Casimir bounds for Ni₄Cr₂ as a 6-site fragment of the body-centred cubic lattice

Sites 1, 4, 5, 6 are Ni²⁺ (s = 1); sites 2, 3 are Cr³⁺ (s = 3/2). H = Σ J Sᵢ·Sⱼ over 8 bonds (model values, cm⁻¹):
J = 4 on 1–4, 1–5, 4–6, 5–6
J = −4 on 1–3, 2–4, 2–5, 3–6
Bound E₀, the lowest of its 1296 energies, by splitting H into solvable pieces.

Bounds are rounded outwards (lower ones down, upper ones up). Gaps, the slack and its shares come from the printed numbers.

If H is a sum of pieces, E₀ is at least the sum of their lowest eigenvalues. S(A) sums the spins on the sites A, so S(A)² = Σ s(s+1) + 2Σ Sᵢ·Sⱼ. Two such spins of sizes a and b, coupled to c (written a ⊗ b → c), have S(A)·S(B) = [c(c+1) − a(a+1) − b(b+1)]/2. Images are under the 8 symmetries generated by (4 5) and (1 4)(2 3)(5 6).

Minimizing each bond, E₀ ≥ −4×4×1×(3/2) − 4×4×1×(1 + 1) = −56. That would need S₁·S(4,5) = −2×2 = −4, below its minimum −3.

A star is a site with some of its neighbours. A linear program shares the couplings among stars:
  2 S₁·S(4,5) ≥ −2×1×(2 + 1) = −6; likewise S₄·S(1,6), S₅·S(1,6) and S₆·S(4,5)
  −4 S₁·S₃ ≥ −4×1×(3/2) = −6; likewise S₂·S₄, S₂·S₅ and S₃·S₆
Pairs in several pieces get their full J: 2×2 = 4 on 1–4 (and pairs equivalent by symmetry). So E₀ ≥ −4×6 − 4×6 = −48. Bicliques such as S(1,6)·S(3,4,5) gain nothing.

Any state's mean energy bounds E₀ from above. A collinear state with 2, 4, 5 down satisfies every bond and gives −4×6 − 4×4 = −40. In a coupled state Sᵢ acts as gᵢS(A) (projection theorem), with g = 1 at first. Joining A to B adds the energy K times the product S(A)·S(B), where K = Σ J gᵢgⱼ over the bonds between them:
  Align S(1,3,6) to 7/2: g = 2/7 for s = 1 and 3/7 for s = 3/2, inner bonds −2×4×1.5 = −12.
  Align S(2,4,5) to 7/2: g = 2/7 for s = 1 and 3/7 for s = 3/2, inner bonds −2×4×1.5 = −12.
  S(1,3,6) with S(2,4,5), 7/2 ⊗ 7/2 → 0: product (0 − 15.75 − 15.75)/2 = −15.75, K = 4×4×(2/7)×(2/7) = 64/49, energy −144/7.
So E₀ ≤ −2×12 − 144/7 = −312/7, with S = 0.

method | certified E₀ | relative gap to −45.027
8 bonds | ≥ −56.000 | 24%
+ 18 stars | ≥ −48.000 | 6.6%
+ 7 bicliques | ≥ −48.000 | 6.6%
+ mixtures of S(A)², S(B)², S(A)·S(B) (<0.1 s) | ≥ −48.000 | 6.6%
SDP, ⟨O†O⟩ ≥ 0 for O linear in the spins (5 moments, <0.1 s) | ≥ −75.818 | 68%
SDP, O quadratic (33 moments, <0.1 s) | ≥ −45.063 | 0.080%
collinear | ≤ −40.000 | 11%
coupled | ≤ −44.571 | 1.0%
diagonalization (blocks ≤ 56, <0.1 s) | −45.028 to −45.027 | 0

Uncertified ⟨Sᵢ·Sⱼ⟩, averaged over images, in the ground state (coupled state in brackets): 1.48 (1.50) on 1–3, −1.34 (−1.29) on 1–4. The last split's slack, −45.027 + 48 = 2.973, divides among its pieces by how far their means in that state (from unrounded correlations) exceed their minima:
piece | mean | minimum | share with images
2 S₁·S(4,5) | −5.35 | −6 | 87%
−4 S₁·S₃ | −5.906 | −6 | 13%

Diagonalization finds S = 0 for the ground state. It puts other total spins, led by 1, above −44.238, so at least 0.789 cm⁻¹ higher.